Ground-state bootstrap of a soft mode with two components

On the whole of ℝ², with ħ = 1, H = ½(p_x² + p_y²) + V and
  V = −0.5(x² + y²) + 0.1(x² + y²)² + 0.5x²y² + (x + y).
Bound the ground energy E₀ on both sides.

Bounds, including derived ones, are rounded outwards (lower ones down, upper ones up). Widths and growth factors come from the printed numbers, and keep two significant digits.

Expanded, V = 0.1x⁴ + 0.7x²y² + 0.1y⁴ − 0.5x² − 0.5y² + x + y. The ground state is invariant under (x, y) → (y, x). The partial derivatives of V are
  V_x = 0.4x³ + 1.4xy² − x + 1
  V_y = 1.4x²y + 0.4y³ − y + 1
Stationarity, ⟨[H, O]⟩ = 0, gives
  O = xp_x: ⟨p_x²⟩ = 0.4⟨x⁴⟩ + 1.4⟨x²y²⟩ − ⟨x²⟩ + ⟨x⟩
  O = p_x: 0.4⟨x³⟩ + 1.4⟨xy²⟩ − ⟨x⟩ + 1 = 0
So E₀ = ⟨ε⟩, with ε = 0.3x⁴ + 2.1x²y² + 0.3y⁴ − x² − y² + 1.5x + 1.5y.

Every state has ⟨O†O⟩ ≥ 0, and the ground state also has ⟨O†[H, O]⟩ ≥ 0, as O cannot lower its energy. For O = ∂_x + W, with a polynomial W, these are ⟨P⟩ ≥ 0 and ⟨N⟩ ≥ 0, where
  P = xV_x + W² − W_x, N = ½V_xx − 2WV_x + 0.5|∇W|², and likewise in the other variables.

From below:
  O = ∂_x + 1.1 + 0.33x − 0.01y − 0.19x² − 0.48xy − 0.19y²: P₁ = 0.4361x⁴ + 0.1824x³y + 1.7026x²y² + 0.1824xy³ + 0.0361y⁴ − 0.1254x³ − 0.313x²y − 0.1158xy² + 0.0038y³ − 1.3091x² − 1.0626xy − 0.4179y² + 2.106x + 0.458y + 0.88
  O = ∂_y + 1.1 − 0.01x + 0.33y − 0.19x² − 0.48xy − 0.19y²: P₂ = 0.0361x⁴ + 0.1824x³y + 1.7026x²y² + 0.1824xy³ + 0.4361y⁴ + 0.0038x³ − 0.1158x²y − 0.313xy² − 0.1254y³ − 0.4179x² − 1.0626xy − 1.3091y² + 0.458x + 2.106y + 0.88
  ε − 0.5P₁ − 0.5P₂ = 0.0639x⁴ − 0.1824x³y + 0.3974x²y² − 0.1824xy³ + 0.0639y⁴ + 0.0608x³ + 0.2144x²y + 0.2144xy² + 0.0608y³ − 0.1365x² + 1.0626xy − 0.1365y² + 0.218x + 0.218y − 0.88
This equals −1.46 + vᵀGv, where the positive pivots of G's Gaussian elimination show that it is a sum of squares:
  v = (y², xy, x², y, x, 1), G = [0.0639, −0.0912, 0.0531, 0.0304, 0.0215, −0.138; −0.0912, 0.2912, −0.0912, 0.0857, 0.0857, 0.4; 0.0531, −0.0912, 0.0639, 0.0215, 0.0304, −0.138; 0.0304, 0.0857, 0.0215, 0.1395, 0.1313, 0.109; 0.0215, 0.0857, 0.0304, 0.1313, 0.1395, 0.109; −0.138, 0.4, −0.138, 0.109, 0.109, 0.58], pivots ≈ 0.064, 0.16, 0.018, 0.018, 0.0017, 0.014
Hence E₀ ≥ −1.46.

From above:
  O = ∂_x + 1.8x + 0.5y: N₃ = −1.44x⁴ − 0.4x³y − 5.04x²y² − 1.4xy³ + 4.2x² + xy + 0.7y² − 3.6x − y + 1.245
  O = ∂_y + 0.5x + 1.8y: N₄ = −1.4x³y − 5.04x²y² − 0.4xy³ − 1.44y⁴ + 0.7x² + xy + 4.2y² − x − 3.6y + 1.245
  −ε − 0.34N₃ − 0.34N₄ + 1.1V_x + 1.1V_y = 0.1896x⁴ + 0.612x³y + 1.3272x²y² + 0.612xy³ + 0.1896y⁴ + 0.44x³ + 1.54x²y + 1.54xy² + 0.44y³ − 0.666x² − 0.68xy − 0.666y² − 1.036x − 1.036y + 1.3534
This equals −0.1 + vᵀGv:
  v = (y², xy, x², y, x, 1), G = [0.1896, 0.306, 0.188, 0.22, 0.217, −0.507; 0.306, 0.9512, 0.306, 0.553, 0.553, −0.679; 0.188, 0.306, 0.1896, 0.217, 0.22, −0.507; 0.22, 0.553, 0.217, 0.348, 0.339, −0.518; 0.217, 0.553, 0.22, 0.339, 0.348, −0.518; −0.507, −0.679, −0.507, −0.518, −0.518, 1.4534], pivots ≈ 0.19, 0.46, 0.0032, 0.0054, 0.0047, 0.036
Hence E₀ ≤ 0.1.

Give weight 1 to x and y and weight 2 to each momentum. Both conditions, for all O up to a total weight, and stationarity, for products of two such O, form a semidefinite program in the moments. Its least and greatest ⟨H⟩ bound E₀, and its duals are checked exactly. The width between the bounds is relative to the zero-point energy, E₀ − min V ≈ 1.49.

constraints | free moments | lower | upper | width | seconds
⟨V⟩ with position moments only | 8 | −2.5248 | none | — | 0.01
weight 2, without ⟨O†[H, O]⟩ ≥ 0 | 7 | −1.39 | none | — | 0.02
weight 2 (8 operators) | 10 | −1.39 | −0.07 | 0.89 | 0.04
weight 3 (16 operators) | 20 | −1.044 | −0.92 | 0.083 | 0.07
weight 4 (30 operators) | 30 | −1.03118 | −1.018 | 0.0088 | 0.2
weight 5 (50 operators) | 48 | −1.0310340 | −1.030962 | 4.8×10⁻⁵ | 0.8
weight 6 (80 operators) | 65 | −1.03103292 | −1.03103257 | 2.3×10⁻⁷ | 3

Trial states give E₀ ≤ −0.80 (Hartree product) and E₀ ≤ −1.03103289 (44 oscillator states a variable). The bootstrap's upper bound passes the first at weight 3.

With constraints left out at weight 5, each bound's distance from the opposite end of the best interval, [−1.03103292, −1.03103289], grows by the factor in brackets:

restriction | lower | upper
momenta appear in no product | −1.047 (×14000) | −0.65 (×5400)
no product of two momenta | −1.03121 (×160) | −1.0214 (×140)
⟨O†O⟩ only without momenta | −1.03139 (×320) | −1.0260 (×71)
⟨O†[H, O]⟩ ≥ 0 only to weight 4, stationarity kept | −1.03118 (×130) | −1.018 (×180)
⟨O†O⟩ only to weight 4 | −1.031047 (×13) | −1.0295 (×22)

The same constraints bound other means. The further columns are uncertified.

mean of | certified at weight 5 | a loose optimum at weight 2, without ⟨O†[H, O]⟩ ≥ 0 | Hartree product state
x | [−0.90716, −0.90714] | −0.92 | −1.23
x² | [1.35814, 1.35818] | 1.71 | 1.89
xy | [0.56029, 0.56033] | 0.25 | 0.58
x⁴ | [4.07117, 4.07140] | 6.22 | 5.84
p_x² | [0.67250, 0.67257] | 0.56 | 0.68

The covariance of x and y is in [−0.26265, −0.26257], so they are anticorrelated. O = x − y − 0.02x² + 0.02y² − 0.04x³ + 0.11x²y − 0.11xy² + 0.04y³ has zero mean, ⟨O[H, O]⟩ ≤ 0.7607 and ⟨O²⟩ ≥ 1.2709, so E₁ − E₀ ≤ 0.599 (diagonalization gives 0.595). The harmonic approximation min V + ½Σω, with min V ≈ −2.525 and ω ≈ 1.55, 2.26, gives −0.62, which is provably too high.